Magnetization steps of spins 1/2 on a Möbius ladder with 8 rungs

All 16 sites have spin s = 1/2. H = Σ J Sᵢ·Sⱼ over 24 bonds:
J = 1 on the path 1–2–…–16, 1–9, 1–16, 2–10, 3–11, 4–12, 5–13, 6–14, 7–15, 8–16
Bound the lowest energy E(S) of each total spin. With M the total Sᶻ, which M are provably the ground state's in H − hM?

Bounds on E(S) are rounded outwards (lower ones down, upper ones up), and the largest ε is rounded up. Gaps, steps and percentages come from the printed numbers.

The polarized state has E(8) = 24×0.25 = 6. A magnon Σ uᵢS⁻ᵢ lowers this by ε if εuᵢ = Σⱼ J sⱼ(uᵢ − uⱼ). Here Σⱼ J sⱼ is 1.5 on every site, which leads to ε(ε − 1)²(ε − 2)(ε² − 2ε + 1/2)²(ε⁴ − 8ε³ + 23ε² − 28ε + 97/8)² = 0. The largest ε is the top root of ε⁴ − 8ε³ + 23ε² − 28ε + 97/8, just under 2.9239 (2-fold). Magnons are bosons whose hard cores and SᶻSᶻ repulsion (J > 0) only raise the energy, so E(8 − k) ≥ 6 − 2.9239k, and ε is the saturation field.

For S = 3, split H − 2M into solvable pieces and their symmetry images, whose minima add up to a lower bound. S(A) sums the spins on the sites A, and a ⊗ b → c gives the sizes of two spins and of their sum. M′ is a piece's own M:
  0.5 S₁·S₂ − 0.5M′ is least at 1/2 ⊗ 1/2 → 0: 0.5×(−0.75) − 0.5×0 = −0.375 [16 images]
  0.5 S(1,8)·S(9,16) − 0.5M′ is least at 1 ⊗ 1 → 0: 0.5×(−2) − 0.5×0 = −1 [8 images]
Bonds in several pieces get their full J: 2×0.5 = 1 on 1–2, 1–9 (and bonds equivalent by symmetry). The pieces' fields total 4×0.5 = 2 on every site. The sum is −16×0.375 − 8×1 = −14, so at M = S, E(S) ≥ −14 + 2S.

A moment bound minimizes ⟨H⟩ requiring only ⟨O†O⟩ ≥ 0 for spin polynomials O of a given degree (at degree 3, scalars and vectors on connected sites), and that S² acts as S(S+1) in the moments used. From degree 2 it also uses two facts about a sector's lowest state: ⟨[H, Sᵢ·Sⱼ×Sₖ]⟩ = 0, and ⟨[O, [H, O]]⟩ ≥ 0 for O = Σ c Sᵢ·Sⱼ. At S = 3 the sizes are 8 (<0.1 s), 220 (0.3 s) and 592 (1 s) moments. Certified bounds on E(S), with the pieces retuned for each S:
S | multiplets | magnons ≥ | pieces ≥ | degree 1 ≥ | degree 2 ≥ | degree 3 ≥ | trial ≤
7 | 15 | 3.076 | 3.000 | −6.853 | 3.075 | 3.076 | 3.077
6 | 104 | 0.152 | 0.000 | −9.412 | 0.091 | 0.179 | 0.302
5 | 440 | −2.772 | −3.000 | −11.605 | −2.541 | −2.427 | −2.192
4 | 1260 | −5.696 | −6.000 | −13.432 | −4.791 | −4.642 | −4.334
3 | 2548 | −8.620 | −8.000 | −14.894 | −6.582 | −6.456 | −6.101
2 | 3640 | −11.544 | −10.000 | −15.991 | −7.941 | −7.837 | −7.476
1 | 3432 | −14.468 | −10.000 | −16.722 | −8.851 | −8.761 | −8.475
0 | 1430 | −17.392 | −10.000 | −17.087 | −9.267 | −9.224 | −9.210

Relative to the spectrum's width, about 6 + 9.21 = 15.21, the worst gaps to the trial energies are 54% for magnons (at S = 0), 17% for pieces (at S = 2), 65% for degree 1 (at S = 7), 3.2% for degree 2 (at S = 3) and 2.4% for degree 3 (at S = 2).

M = S is lowest wherever its trial energy − hS is below the lower bound − hS′ of every other spin S′. That proves these steps below saturation:
  M = 0 between h = 0 and −8.761 + 9.21 = 0.449
  M = 6 between h = 0.302 + 2.427 = 2.729 and 3.076 − 0.302 = 2.774
  M = 7 between h = 3.077 − 0.179 = 2.898 and 6 − 3.077 = 2.923
The widest of these, at M = 0, spans 15% of the saturation field. The table leaves M = 1, 2, 3, 4 and 5 undecided.